Branching on symmetry in a 2-RDM bound: 11 electrons in 7 orbitals of the radical cation of selenium dioxide

O₂Se⁺, the radical cation of selenium dioxide (SMILES O=[Se]=O, with its heavy atoms numbered from the left). It lies in the yz plane. Bond lengths in Å: Se–O3 1.53. We keep 11 electrons in 7 atom-centred combinations of ROHF/def2-SVP orbitals of the doublet, and freeze the other 38. They are 1 = sp(O1), 2 = sp(Se), 3 = px(O1), 4 = p(O3), 5 = px(Se), 6 = px(O3), 7 = p(O1).

H = Σ h_pq E_pq + ½ Σ (pq|rs)(E_pq E_rs − δ_qr E_ps), where E_pq = a_p†a_q + b_p†b_q, and a and b annihilate up and down electrons. Our bounds are for this finite model, defined by these rounded integrals, with h_pq = h_qp, (pq|rs) = (qp|rs) = (rs|pq) and all others zero. Repulsion integrals under 2 were replaced by their mean field. All energies are in millihartree.
h11 = −5416, h22 = −4142, h33 = −5169, h44 = −4311, h55 = −3900, h66 = −4283, h77 = −5212, h12 = 8, h14 = 2, h17 = 24, h24 = 34, h27 = 100, h35 = −92, h36 = −35, h47 = −6, h56 = −86
(11|11) = 896, (11|22) = 254, (11|33) = 737, (11|44) = 192, (11|55) = 263, (11|66) = 184, (11|77) = 727, (22|22) = 569, (22|33) = 286, (22|44) = 280, (22|55) = 439, (22|66) = 271, (22|77) = 292, (33|33) = 793, (33|44) = 212, (33|55) = 302, (33|66) = 204, (33|77) = 707, (44|44) = 726, (44|55) = 309, (44|66) = 680, (44|77) = 228, (55|55) = 457, (55|66) = 310, (55|77) = 297, (66|66) = 784, (66|77) = 219, (77|77) = 776
(12|12) = 2, (13|13) = 110, (15|15) = 2, (17|17) = 107, (23|23) = 2, (24|24) = 4, (25|25) = 83, (26|26) = 2, (27|27) = 4, (35|35) = 6, (37|37) = 39, (45|45) = 3, (46|46) = 36, (47|47) = 2, (56|56) = 7
(11|12) = 11, (11|14) = 19, (11|24) = 8, (11|27) = 2, (11|35) = −10, (11|36) = 12, (11|47) = −2, (11|56) = −5, (22|12) = −10, (22|14) = −6, (22|17) = −13, (22|24) = 2, (22|27) = −2, (22|36) = −4, (22|56) = −4, (33|12) = 2, (33|14) = 8, (33|24) = 8, (33|27) = −4, (33|36) = 11, (33|56) = −6, (44|12) = −4, (44|14) = −6, (44|17) = 2, (44|24) = −10, (44|27) = 6, (44|35) = −6, (44|36) = 7, (44|56) = −3, (55|12) = −11, (55|14) = −7, (55|17) = −5, (55|27) = −4, (55|35) = 3, (55|36) = −4, (55|56) = 5, (66|12) = −4, (66|14) = −6, (66|24) = −8, (66|27) = 6, (66|35) = −7, (66|36) = 9, (66|56) = −7, (77|12) = 2, (77|14) = 7, (77|17) = 4, (77|24) = 8, (77|27) = −4, (77|36) = 10, (77|56) = −5
(12|17) = 4, (13|15) = −9, (13|16) = 3, (13|25) = 9, (13|57) = −2, (15|25) = −7, (17|27) = 3, (17|35) = −2, (23|25) = −2, (24|27) = −2, (24|35) = 2, (24|56) = −3, (25|26) = −6, (25|34) = 2, (25|37) = −3, (25|45) = 4, (25|46) = −3, (27|35) = −3, (35|56) = −2

We want a narrow window on the energy E of the lowest doublet. Does symmetry help more than further positivity conditions? The variational 2-RDM (two-electron reduced density matrix) lower bound, or bootstrap, is a semidefinite program. Its unknowns are the one- and two-body moments (expectation values), and it minimizes ⟨H⟩ under conditions that the true state meets. The moments that it finds, the minimizer, need not be those of any state. They can be taken real, and averaged over spin rotations and the changes of orbitals' signs that leave H unchanged. For an open shell, averaging over rotations makes the program smaller but the bound weaker. We start with the sum rules ⟨N⟩ = 11, ⟨E_pq N⟩ = 11⟨E_pq⟩ and ⟨S²⟩ = ¾, and with ⟨O†O⟩ ≥ 0 for every O that removes two electrons (the P condition), adds two (Q) or moves one (G). Our plan from the start is to branch on a symmetry. In the first step we compare that with some cheap conditions, and then we set a target for the gap. At each later step we try further conditions, going on to larger ones, up to a limit, if none gains much. We shortlist them by their results, and from that list keep the cheapest that meets the target, or else the cheapest that gains at least two thirds as much as the best.

For orbital 1, say, α1 = a1†a1, β1 = b1†b1, α1′ = 1 − α1, n1 = E11, m1 = 2 − n1, q1 = n1 − 1, S1 is its spin, and s1 projects on single occupation. A configuration lists the number of electrons in each orbital. The upper bound comes from a trial state, here the lowest doublet eigenvector, at −31373.882. Its main configurations, with their weights rounded down, are 2222111 45.7%, 2222021 26.8%, 2212121 8.9%, 2212211 7.9%, 2222201 2.3%, 2122112 2.2%. Numbers are computed in floating point unless they are called proved. Proved bounds are rounded outwards. Unproved energies and gains can be off by 1 in their last digit, as we round them so that they add up. Working uses the printed numbers, an expectation value given without working uses the unrounded moments, and a 0 may be a small number rounded.

Step 1. P, Q and G give −31378.899, which leaves a gap of 5.017. We show a few of the moments, rounded, in units of 10⁻⁴. We mostly pick ones that differ a lot from the trial state's, or that a test below depends on.
moment | meaning | trial state | minimizer
m3 | holes in px(O1) | 2141 | 2706
q7 | excess electrons in p(O1) | 776 | 1205
s7 | p(O1) singly occupied | 9223 | 8785
S3·S7 | spin correlation of px(O1) and p(O1) | 123 | 219
S5·S7 | spin correlation of px(Se) and p(O1) | 62 | 142
E53 | an electron from px(O1) to px(Se) | 4774 | 4863
E52² | a pair from sp(Se) to px(Se) | −478 | −628
Against the trial state, the minimizer changes the terms of H that move no electrons by −5.73. Among the others, it saves most on moving an electron from px(O1) to px(Se) (−2.22), then a pair from sp(Se) to px(Se) (−1.25).

To find the numbered tests, we scan thousands of simple inequalities at the minimizer, and pick a few that it breaks, favouring short ones with a large estimated gain.

(1) While p(O1) holds one electron, the other orbitals have spin 0 or 1, to make ½ in all. Then S7·S = ½(S² + S7² − (S − S7)²) is ¾ or −¼. So S7·S ≤ ¾ s7.
⟨S7·S⟩ = ⟨¾ s7 + S1·S7 + S2·S7 + S3·S7 + S4·S7 + S5·S7 + S6·S7⟩ = ¾(8785) + 0 + (−11) + 219 + 0 + 142 + (−283) ≈ 6656
⟨¾ s7 − S7·S⟩ = ¾(8785) − 6656 ≈ −67, which is impossible. The trial state gives 18.2. Mixing in 67/85.2 ≈ 79% of the trial state would repair it, so alone it can close at most that much of the gap.

Erdahl's T1 condition is ⟨O†O + OO†⟩ ≥ 0 for any sum O of products of three annihilators. The three-body terms cancel. Braces limit O to some orbitals. Three sets in braces give the orbitals for each of O's three factors. We can ask that a few orbitals have a positive reduced density matrix, with only the electron numbers and spins that the other orbitals can complete. Its higher moments are new unknowns, shared with any other condition on those orbitals.
A condition's cost is its number of Lagrange multipliers: one for an equation or inequality, and r(r + 1)/2 for each spin block with r rows, which makes 3724 for P, Q and G. Its least eigenvalue is that of its matrix at the current minimizer, in the moments' units, with a row for each distinct product of operators. Its gain is the rise in the bound when we add it and solve again. A density matrix has a row for each allowed state. Higher moments are chosen to make the least eigenvalue as large as possible, even where kept conditions share them.
To search for good orbitals for a type of condition, we estimate the gains of many choices, solve with up to three of the most promising, and list the best. Other candidates may just take the orbitals of a numbered test. In all we solve with 9 conditions, and list 6.
condition | cost | least eigenvalue | gain
(1) alone | 1 | – | 0.202
(1) for every choice of orbitals | 7 | – | 0.205
density matrices of {3,5,6} and {5,6,7} | 140 | −19 | 1.232
T1 on {2,3,5,6} | 220 | −47 | 0.317
T1 on {3,5}{5,6}{2,3,5,7} | 238 | −27 | 0.123
density matrix of {2,3,5,7} | 297 | −6.5 | 3.511

Now consider symmetry. Every term of H changes the number of electrons in {3,5,6} by an even amount, so an eigenstate can be taken to have a definite parity there, which is that of the number of singly occupied orbitals.
{3,5,6} is even in the trial state, which requires four inequalities. The minimizer does worst on s3 − s5 + s6 ≥ 0, with ⟨s3 − s5 + s6⟩ = 2663 − 6075 + 5771 = 2359, which passes this test.

We can add the density matrix of such a set with both parities, or branch: solve once with only its even states and once with only its odd ones, and take the lower of the two bounds.
orbitals | both parities | even | odd | gain
{3,5,6} | −31377.834 | −31377.768 | −31343.063 | 1.131
As planned, we branch on {3,5,6}, which gains less than the best of the conditions above, even though we put a low cap on their cost. The density matrix with both parities already gives 1.065 of that gain. Adding all of T1 instead would gain 0.678 at a cost of 6958. The odd branch is already above the trial state, so only the even one needs more work, and its gap is 3.886. We set a target of 0.5. From now on, a density matrix keeps only the states that can occur in that branch.

Step 2.
moment | meaning | trial state | minimizer
m3q7 | holes in px(O1) times excess electrons in p(O1) | 418 | 644
q6q7 | excess electrons in px(O3) times excess electrons in p(O1) | 353 | 476
S5·S7 | spin correlation of px(Se) and p(O1) | 62 | 208
S6·S7 | spin correlation of px(O3) and p(O1) | −203 | −367
E53 | an electron from px(O1) to px(Se) | 4774 | 4840

T2 is like T1, but for products of a creator followed by two annihilators.
(2) This tests the amplitude for moving an electron from px(O1) to px(Se) with the T2 operators u = a7†a5a6, v = a7†a3a6 and w = b7†b3a6, writing (u,v) for ⟨u†v + vu†⟩.
(u,u) = ⟨α5α6α7′ + α5′α6′α7⟩ = ⟨α7 + α5α6 − α5α7 − α6α7⟩ = 5467 + 1217 − 2497 − 3691 = 496
(v,v) = ⟨α3α6α7′ + α3′α6′α7⟩ = ⟨α6 − α3′α6 + α3′α7 − α6α7⟩ = 6922 − 1191 + 691 − 3691 = 2731
(w,w) = ⟨β3α6β7′ + β3′α6′β7⟩ = ⟨α6 − β3′α6 + β3′β7 − α6β7⟩ = 6922 − 674 + 691 − 3936 = 3003
(u,v) = ⟨a5†a3α6 − a5†a3α7⟩ = 2420 − 1255 = 1165
(u,w) = ⟨a5†b7†b3a7⟩ = 200
(v,w) = ⟨a3†b7†b3a7⟩ = −131
For O = 12u − 5v − w, (O,O) = 144(496) + 25(2731) + 3003 − 120(1165) − 24(200) + 10(−131) = −3208, which is impossible. The trial state gives 4863. So alone it can close at most 3208/8071 ≈ 40% of the gap.

(3) X = β5 + β6 + α7 − α2′ − β3′ − 1 takes integer values, so X(X − 1) ≥ 0.
⟨½X(X − 1)⟩ = ⟨1 + 2 α2′ + 2 β3′ − β5 − β6 − α7 + α2′β3′ − α2′β5 − α2′β6 − α2′α7 − β3′β5 − β3′β6 − β3′α7 + β5β6 + β5α7 + β6α7⟩ = 10000 + 2(418) + 2(1192) − 4295 − 6922 − 5467 + 118 − 271 − 289 − 418 − 1192 − 1191 − 822 + 1217 + 2358 + 3936 = −18, which is impossible. The trial state gives 16.6. So alone it can close at most 18/34.6 ≈ 52% of the gap.

Doublet or quartet limits O to that spin. A triangle inequality says that the probabilities of an occupation pattern on three spin orbitals and of its opposite have a nonnegative sum.
We solve with 18 conditions, and list 10.
condition | cost | least eigenvalue | gain
(2) alone | 1 | – | 0.075
(3) alone | 1 | – | 0.078
T2 on {7}†{6}{3,5} | 13 | −61 | 0.184
T2 on {2,7}†{3,6}{5,6} | 126 | −85 | 0.342
density matrix of {2,3,5,7} | 142 | −8.3 | 2.732
T1 on {2,3,5,6} | 220 | −8.0 | 0.035
quartet T2 on {3,5,6,7} | 300 | −28 | 0.219
T2 on {3,4,5} | 423 | −1.1 | 0.000
doublet T1 on {3,6}{2,3,4,5}{2,4,5,6} | 528 | −18 | 0.151
all triangle inequalities | 728 | 0.22 | 0.000
We keep the density matrix of {2,3,5,7}, and the gap falls to 1.154.

Step 3.
moment | meaning | trial state | minimizer
m4 | holes in p(O3) | 54 | 120
S5·S7 | spin correlation of px(Se) and p(O1) | 62 | 299
S6·S7 | spin correlation of px(O3) and p(O1) | −203 | −443
E42 | an electron from sp(Se) to p(O3) | −173 | −252
E53 | an electron from px(O1) to px(Se) | 4774 | 4809

We solve with 27 conditions, and list 12.
condition | cost | least eigenvalue | gain
T2 on {2,7}†{3,6}{5,6} | 126 | −55 | 0.133
T1 on {3,5,6,7} | 220 | −29 | 0.006
density matrices of {2,5,6,7} and {3,5,6,7} | 223 | −22 | 0.875
quartet T2 on {3,5,6,7} | 300 | −40 | 0.210
T2 on {5,6,7} | 423 | −5.7 | 0.024
T2 on {3,5,6,7}†{6}{2,3,5,7} | 664 | −37 | 0.165
doublet T1 on {2,6,7}{2,3,5,7}{3,5,6,7} | 741 | −43 | 0.013
T1 on {2,3,5,6,7} | 875 | −43 | 0.013
T2 on {2,3,5,6,7}†{6,7}{3,5,7} | 1865 | −127 | 0.238
T1 on {2,5,7}{3,5,6,7}{2,3,4,6,7} | 1901 | −48 | 0.017
T1 on {2,3,4,5,6,7} | 2695 | −49 | 0.018
T2 on {2,3,5,6,7}†{2,6,7}{3,5,6} | 4475 | −136 | 0.344
We keep the density matrices of {2,5,6,7} and {3,5,6,7}, and the gap falls to 0.279.

T2′ extends T2 by letting each of its two squares add its own single annihilators, on any of the same orbitals, to O.
That meets the target. Without branching, the same additions and the density matrix of {3,5,6} with both parities would leave 0.463. For comparison, the even branch would leave 3.559 with all of T1 at a cost of 6958, or 0.042 with all of T2′ at a cost of 74781.

For the member of the multiplet with Sz = S, which S₊ annihilates, instead of the average over rotations, P, Q and G alone would cost 10675 and leave an energy gap of 1.814.

For the conditions that we kept, the Lagrange multipliers write H as a constant plus terms with nonnegative expectation values (a sum-of-squares certificate, too long to print). Rounding them and the trial state, checking in exact arithmetic and rounding the result outwards proves that the odd branch is at least −31343.063, and that −31374.161 ≤ E ≤ −31373.881.
Evaluating the certificate in the trial state shows where the remaining gap is, rounded so as to add up: 0.075 in Q, 0.116 in G, 0.042 in the density matrix of {2,3,5,7} and 0.046 in the density matrices of {2,5,6,7} and {3,5,6,7}. The other conditions have under 0.001 each.